Which solvable potential comes closest to the Debye-screened Cornell potential for bottomonium?

In the continuum in three dimensions, H = −0.2∇² + V(r), in GeV and GeV⁻¹, for two quarks of mass 5, with V(r) = −0.5e^(−0.1r)/r + 2(1 − e^(−0.1r)). With n radial nodes, bound the levels (n = 0, ℓ = 0), (n = 0, ℓ = 1), (n = 1, ℓ = 0) and (n = 2, ℓ = 0) by pointwise comparison with solvable potentials. Errors, in brackets, are relative to the binding energy below V(∞) = 2.

Bounds are rounded outwards (lower ones down, upper ones up). Errors and the gap come from the printed numbers.

Let U be V plus the centrifugal term. If U − W ≥ c everywhere, min–max puts each level above c plus W's level, and U − W ≤ c puts it below. Each c is proved in interval arithmetic, for rounded parameters. Only some of the forms tried are listed. On each side the last is the best, leaving aside any that barely improves on a simpler one. Errors are measured from the middle of the node count's interval.

For n = 0, ℓ = 0, U = −0.5e^(−0.1r)/r + 2(1 − e^(−0.1r)), and a validated node count gives −0.06893 < E < −0.06892.
- The Coulomb form, W = 0.2[s(s − 1)/r² − b/r], has the level 0.2[−b²/(2n + 2s)²]. With s = 1 and b = 2.93: W = −0.586/r and U − W ≥ 0.3062, tightest at r ≈ 0.68. Adding 0.2[−(2.93/2)²] ≈ −0.42925 gives E ≥ −0.124 (2.7%).
- From below, the search found no gain from moving s away from 1 in the Coulomb form.
- Kratzer, with s = 3.35 and b = 19.5: W = 1.5745/r² − 3.9/r and U − W ≤ 2.065, tightest at r ≈ 0.98 and 48. Adding 0.2[−(19.5/6.7)²] ≈ −1.694 gives E ≤ 0.38 (22%).
- The oscillator form, W = 0.2[s(s − 1)/r² + b²r²], has the level 0.2[b(4n + 2s + 1)]. With s = 1 and b = 1.05: W = 0.2205r² and U − W ≤ −0.46, tightest at r ≈ 1.2. Adding 0.2[1.05·3] ≈ 0.630 gives E ≤ 0.17 (12%).
- The trigonometric Rosen–Morse form, W = 0.2[s(s − 1)α²/sin²(αr) − bα cot(αr)], has the level 0.2[−b²/(2n + 2s)² + α²(n + s)²] inside a wall at π/α. With α = 0.86, s = 1.01 and b = 2.61: W = 0.001493992/sin²(0.86r) − 0.44892 cot(0.86r) and U − W ≤ 0.12295, tightest at r ≈ 0.21 and 1.2. Adding 0.2[0.8686² − (2.61/2.02)²] ≈ −0.18300 gives E ≤ −0.0600 (0.43%).
- From above, the search found no gain from moving s away from 1 in the oscillator form.
The gap is 3.1%. This is how far the two best curves lie from U:
r | 0.19 | 0.45 | 0.87 | 1.5 | 2.2
probability inside r | 2% | 15% | 50% | 86% | 98%
Coulomb, below | 0.234 | 0.022 | 0.007 | 0.076 | 0.173
trigonometric Rosen–Morse, above | 0.001 | 0.006 | 0.003 | 0.003 | 0.061

For n = 0, ℓ = 1, U = −0.5e^(−0.1r)/r + 2(1 − e^(−0.1r)) + 0.4/r², and a validated node count gives 0.39296 < E < 0.39297.
- Coulomb, with s = 2 and b = 4.84: W = 0.4/r² − 0.968/r and U − W ≥ 0.6338, tightest at r ≈ 1.7. Adding 0.2[−(4.84/4)²] ≈ −0.29282 gives E ≥ 0.340 (3.3%).
- The Pöschl–Teller form, W = 0.2[α²s(s − 1)/sinh²(αr) − α²b(b + 1) sech²(αr)], has the level 0.2[−α²(b − s − 2n)²] if b > s + 2n. With α = 0.42, s = 1.57 and b = 4.28: W = 0.031572072/sinh²(0.42r) − 0.797271552 sech²(0.42r) and U − W ≥ 0.6404, tightest at r ≈ 0.95 and 2.5. Adding 0.2[−(0.42·2.71)²] ≈ −0.2591 gives E ≥ 0.381 (0.74%).
- Oscillator, with s = 2 and b = 0.569: W = 0.4/r² + 0.0647522r² and U − W ≤ −0.0997, tightest at r ≈ 2.1. Adding 0.2[0.569·5] ≈ 0.5690 gives E ≤ 0.470 (4.8%).
- Pöschl–Teller, with α = 0.2, s = 2 and b = 15.9: W = 0.016/sinh²(0.2r) − 2.14968 sech²(0.2r) and U − W ≤ 2.0025, tightest at r ≈ 2.0 and ∞. Adding 0.2[−(0.2·13.9)²] ≈ −1.5457 gives E ≤ 0.457 (4.0%).
- Trigonometric Rosen–Morse, with α = 0.48, s = 2.22 and b = 4.45: W = 0.124803072/sin²(0.48r) − 0.4272 cot(0.48r) and U − W ≤ 0.37328, tightest at r ≈ 0.97 and 2.5. Adding 0.2[1.0656² − (4.45/4.44)²] ≈ 0.02620 gives E ≤ 0.3995 (0.41%).

For n = 1, ℓ = 0, U = −0.5e^(−0.1r)/r + 2(1 − e^(−0.1r)), and a validated node count gives 0.4764 < E < 0.4765.
- Coulomb, with s = 1 and b = 4.82: W = −0.964/r and U − W ≥ 0.631, tightest at r ≈ 1.7. Adding 0.2[−(4.82/4)²] ≈ −0.290 gives E ≥ 0.34 (9.0%).
- Pöschl–Teller, with α = 0.77, s = 0.63 and b = 3.35: W = −0.027640998/sinh²(0.77r) − 1.72800705 sech²(0.77r) and U − W ≥ 0.429, tightest at r ≈ 0.19 and 2.4. Adding 0.2[−(0.77·0.72)²] ≈ −0.061 gives E ≥ 0.36 (7.6%).
- Oscillator, with s = 1 and b = 0.429: W = 0.0368082r² and U − W ≤ 0.066, tightest at r ≈ 2.9. Adding 0.2[0.429·7] ≈ 0.601 gives E ≤ 0.67 (13%).
- Pöschl–Teller, with α = 0.16, s = 1 and b = 19.3: W = −2.0059648 sech²(0.16r) and U − W ≤ 2.006, tightest at r ≈ 2.7 and ∞. Adding 0.2[−(0.16·16.3)²] ≈ −1.360 gives E ≤ 0.65 (11%).
- Trigonometric Rosen–Morse, with α = 0.58, s = 1.09 and b = 3.19: W = 0.006600168/sin²(0.58r) − 0.37004 cot(0.58r) and U − W ≤ 0.3272, tightest at r ≈ 0.31 and 2.8. Adding 0.2[1.2122² − (3.19/4.18)²] ≈ 0.1774 gives E ≤ 0.505 (1.9%).

For n = 2, ℓ = 0, U = −0.5e^(−0.1r)/r + 2(1 − e^(−0.1r)), and a validated node count gives 0.7696 < E < 0.7697.
- Coulomb, with s = 1 and b = 7.3: W = −1.46/r and U − W ≥ 0.87, tightest at r ≈ 2.5. Adding 0.2[−(7.3/6)²] ≈ −0.296 gives E ≥ 0.57 (16%).
- Pöschl–Teller, with α = 0.5, s = 0.6 and b = 5.76: W = −0.012/sinh²(0.5r) − 1.94688 sech²(0.5r) and U − W ≥ 0.709, tightest at r ≈ 0.19 and 3.7. Adding 0.2[−(0.5·1.16)²] ≈ −0.067 gives E ≥ 0.64 (11%).
- Oscillator, with s = 1 and b = 0.302: W = 0.0182408r² and U − W ≤ 0.287, tightest at r ≈ 4.3. Adding 0.2[0.302·11] ≈ 0.664 gives E ≤ 0.96 (15%).
- Pöschl–Teller, with α = 0.12, s = 1 and b = 24.4: W = −1.7849088 sech²(0.12r) and U − W ≤ 2.007, tightest at r ≈ 4.2 and ∞. Adding 0.2[−(0.12·19.4)²] ≈ −1.084 gives E ≤ 0.93 (13%).
- Trigonometric Rosen–Morse, with α = 0.4, s = 1.29 and b = 4.34: W = 0.0119712/sin²(0.4r) − 0.3472 cot(0.4r) and U − W ≤ 0.5605, tightest at r ≈ 0.44 and 4.5. Adding 0.2[1.316² − (4.34/6.58)²] ≈ 0.2594 gives E ≤ 0.820 (4.1%).

By these comparisons, the step from (n = 0, ℓ = 1) up to (n = 1, ℓ = 0) is between −0.04 and 0.13, which leaves their order open.